Eight impenetrable particles of unequal masses

Point particles of masses 6, 1, 1, 1, 6, 6, 1 and 6 keep that order in a hard box of length 1. H = −Σ(1/mᵢ)∂ᵢ², and ψ vanishes at every contact, so this is a billiard in an 8-simplex. Bound its ground energy E, in units of π².

Bounds are rounded outwards (lower ones down, upper ones up). Percentages come from the printed bounds.

Equal masses m are free fermions with E = 204/m, and adding mass lowers E, so 34 ≤ E ≤ 204.

Let s₀, …, s₈ be the gaps. Their product φ is positive, and its local energy Hφ/φ, whose minimum is a lower bound (Barta), is 1/(3s₀s₁) + 2/(s₁s₂) + 2/(s₂s₃) + 2/(s₃s₄) + 1/(3s₄s₅) + 1/(3s₅s₆) + 2/(s₆s₇) + 1/(3s₇s₈). Apply AM–GM with the weights (4, 7, 6, 7, 3, 3, 8, 4)/42. The resulting monomial is least at s = (4, 11, 13, 13, 10, 6, 11, 12, 4)/84, so π²E ≥ 8×42³/(4⁸·6¹²·7¹⁴·8⁸·10¹⁰·11²²·12¹²·13²⁶·18⁶·24⁸)^(1/42), or E ≥ 58.08.

Dropping the kinetic energy of every (k + 1)-th particle turns it into a wall that may stand anywhere. A block between walls costs e/length², and by Hölder the blocks together cost at least (Σ∛e)³. Unequal blocks are triangles and tetrahedra, certified by finite elements. Their e and all cube roots are rounded down.

k | frozen particles | blocks' masses and e | cost
1 | 1, 3, 5, 7 | (1) 1; (1) 1; (6) 1/6; (6) 1/6 | (1 + 1 + 0.550 + 0.550)³ ≥ 29.79
1 | 2, 4, 6, 8 | (6) 1/6; (1) 1; (6) 1/6; (1) 1 | (0.550 + 1 + 0.550 + 1)³ ≥ 29.79
2 | 1, 4, 7 | (1, 1) 5; (6, 6) 5/6; (6) 1/6 | (1.709 + 0.941 + 0.550)³ ≥ 32.76
2 | 2, 5, 8 | (6) 1/6; (1, 1) 5; (6, 1) 2.475 | (0.550 + 1.709 + 1.352)³ ≥ 47.08
2 | 3, 6 | (6, 1) 2.475; (1, 6) 2.475; (1, 6) 2.475 | (1.352 + 1.352 + 1.352)³ ≥ 66.72
3 | 1, 5 | (1, 1, 1) 14; (6, 1, 6) 4.941 | (2.410 + 1.703)³ ≥ 69.57
3 | 2, 6 | (6) 1/6; (1, 1, 6) 8.718; (1, 6) 2.475 | (0.550 + 2.058 + 1.352)³ ≥ 62.09
3 | 3, 7 | (6, 1) 2.475; (1, 6, 6) 5.220; (6) 1/6 | (1.352 + 1.734 + 0.550)³ ≥ 48.06
3 | 4, 8 | (6, 1, 1) 8.718; (6, 6, 1) 5.220 | (2.058 + 1.734)³ ≥ 54.52

Each particle moves in k of its k + 1 rows, so E ≥ 29.79 + 29.79 ≥ 59.58, E ≥ (32.76 + 47.08 + 66.72)/2 ≥ 73.28 and E ≥ (69.57 + 62.09 + 48.06 + 54.52)/3 ≥ 78.08. From above, try Πsᵃ, with a power a for each gap.

gap | adjacent Σ1/m | a | Σ(1/m)/(2a − 1) | mean s
s₀ | 1/6 | 1 | 1/6 | 3/34 = 0.088
s₁ | 1/6 + 1 = 7/6 | 3/2 | 7/12 | 4/34 = 0.118
s₂ | 1 + 1 = 2 | 7/4 | 4/5 | 4.5/34 = 0.132
s₃ | 1 + 1 = 2 | 7/4 | 4/5 | 4.5/34 = 0.132
s₄ | 1 + 1/6 = 7/6 | 3/2 | 7/12 | 4/34 = 0.118
s₅ | 1/6 + 1/6 = 1/3 | 1 | 1/3 | 3/34 = 0.088
s₆ | 1/6 + 1 = 7/6 | 3/2 | 7/12 | 4/34 = 0.118
s₇ | 1 + 1/6 = 7/6 | 3/2 | 7/12 | 4/34 = 0.118
s₈ | 1/6 | 1 | 1/6 | 3/34 = 0.088

With Σ(2a + 1) = 34 and the fourth column's sum, Dirichlet's integral gives π²E ≤ 33×32×(23/5)/4. A polynomial factor improves on it:

degree | terms | E ≤ | excess over 78.08 | time
0 | 1 | 123.1 | 58% | 7 ms
1 | 9 | 117.0 | 50% | 7 ms
2 | 45 | 109.3 | 40% | 10 ms
3 | 165 | 105.7 | 35% | 90 ms

So 78.08 ≤ E ≤ 105.7, where the lower bound is that of k = 3. The last trial state has the mean gaps (0.070, 0.123, 0.147, 0.147, 0.123, 0.083, 0.119, 0.119, 0.069).